Quantum bond vibrations in a C₁₅H₁₁⁺ skeleton with one five-membered ring and two seven-membered rings

In a Su–Schrieffer–Heeger model without Coulomb terms, 14 π electrons in all, each of spin ½, move on 15 carbon atoms, bonded along 1–2–3–4–5–6–7–1, 2–15–14–13–3, 4–12–11–10–9–8–5. The one-electron matrix h has −t on each of the 17 bonds, and each t is the coordinate of its own untruncated oscillator, with the potential (t − 1)²/κ and the quantum ω. In units of an unstrained bond's hopping, κ = 0.5 and ω = 0.1. Enclose the ground energy E, counted from the free oscillators' zero-point energy.

Bounds are rounded outwards (lower ones down, upper ones up), and both terms of a bond's energy are rounded so as to lower it. The tables' gaps come from the printed numbers.

At t = 1, det(x + h) = (x³ + x² − 2x − 1)(x¹² − x¹¹ − 14x¹⁰ + 13x⁹ + 71x⁸ − 61x⁷ − 159x⁶ + 124x⁵ + 152x⁴ − 103x³ − 48x² + 26x + 2). The occupied Hückel levels are −2.422, −1.989, −1.632, −1.397, −1.247, −0.808, −0.556, which give −20.102. A Lewis structure that doubles 1–2, 3–13, 4–12, 5–6, 8–9, 10–11, 14–15, at t = 1.5, gives E ≤ −7·2.5 = −17.5.

At any geometry the electrons' energy is at least −tr|X| − μ, with X = h − μ, and tr|X| ≤ tr(A + XA⁻¹X)/2 for every matrix A > 0. That is quadratic in the t's, so H lies above a set of softened harmonic oscillators. For μ = 0 and a diagonal A, each atom adds −A/2. A bond gains −ct², with c the mean of 1/A on its two atoms, and its ground energy is −c/(1 − κc) + (ω/2)(√(1 − κc) − 1).
A = 2, as in McClelland's bound, gives E ≥ −15·1 − 17(0.6667 + 0.0067) = −26.4478. Better, take A = 1.9 on the eleven atoms with two bonds and 2.3 on the four atoms with three bonds:
eight bonds of type 2–2: c = 10/19, 1 − κc = 14/19, energy −0.7143 − 0.0071
six bonds of type 2–3: c = 210/437, 1 − κc = 332/437, energy −0.6326 − 0.0065
three bonds of type 3–3: c = 10/23, 1 − κc = 18/23, energy −0.5556 − 0.0058
So E ≥ −(11·1.9 + 4·2.3)/2 − 8·0.7214 − 6·0.6391 − 3·0.5614 = −26.34.

From above, relaxing the bonds to t = 1 + κp, with p the bond order, moves the levels to −3.09, −2.58, −2.15, −1.81, −1.64, −1.05, −0.76, at an elastic cost of 3.043. From the unrounded levels, that determinant gives E ≤ −23.135, and mixing in states with one phonon and one electron–hole pair gives E ≤ −23.181 (30 ms). The unrounded levels' HOMO–LUMO gap goes from 0.626 to 0.898. The tables give upper minus lower bound relative to the upper bound's gain over Hückel, here 3.079. The choice A = |X|, with μ at the Fermi level, makes the inequality exact at one geometry. At the relaxed one its diagonal is 1.66, 1.99, 1.94, 1.99, 2.02, 1.66, 1.75, 1.67, 1.75, 1.70, 1.75, 1.67, 1.62, 1.72, 1.62. The first two rows are worked above, and each later bound is a separate certificate with a full matrix A.
A | E ≥ | gap
a number | −26.4478 | 106%
by number of bonds | −26.34 | 103%
|X| with every t ≈ 1.30 | −23.381 | 6.5%
|X| at the relaxed geometry | −23.338 | 5.1%
optimized (30 ms) | −23.333 | 4.9%

At the relaxed geometry the comparison potential touches the true one and is convex, so for classical nuclei that geometry is the global minimum (to 10⁻⁶ in energy). The optimized A leaves frequencies of 0.63 to 0.88 times ω. Against the determinant it loses 0.198, 2.0% of that in the potential's minimum and 98.0% in zero-point energy, while the phonon admixture gains 0.046. Uncertified:
bonds | Hückel p | relaxed t | mean t in the lower bound
1–2 | 0.62 | 1.33 | 1.32
1–7 | 0.60 | 1.28 | 1.29
2–3 | 0.40 | 1.19 | 1.19
2–15 | 0.56 | 1.27 | 1.26
3–4 | 0.50 | 1.24 | 1.24
3–13 | 0.64 | 1.34 | 1.33
4–5 | 0.50 | 1.25 | 1.25
4–12 | 0.55 | 1.28 | 1.27
5–6 | 0.51 | 1.24 | 1.24
5–8 | 0.58 | 1.29 | 1.29
6–7 | 0.71 | 1.37 | 1.36
8–9, 9–10 | 0.65 | 1.32 | 1.32
10–11 | 0.61 | 1.30 | 1.30
11–12 | 0.68 | 1.34 | 1.34
13–14 | 0.61 | 1.29 | 1.29
14–15 | 0.69 | 1.36 | 1.35

one change | range of relaxed t | E ≥, relaxed A | E ≥, optimized A | E ≤ | gap
ω = 0.03 | as above | −23.196 | −23.196 | −23.149 | 1.5%
ω = 0.3 | as above | −23.742 | −23.708 | −23.260 | 14%
ω = 0.5 | as above | −24.146 | −24.061 | −23.326 | 23%
ω = 1 | as above | −25.156 | −24.881 | −23.455 | 43%
κ = 0.1 | 1.04 to 1.07 | −20.753 | −20.753 | −20.719 | 5.5%
κ = 0.2 | 1.08 to 1.14 | −21.402 | −21.401 | −21.335 | 5.4%
κ = 0.3 | 1.12 to 1.22 | −22.048 | −22.046 | −21.950 | 5.2%
κ = 1.2 | 1.39 to 1.97 | unstable | −27.830 | −27.511 | 4.3%
κ = 1.5 | 1.46 to 2.26 | unstable | −29.775 | −29.391 | 4.1%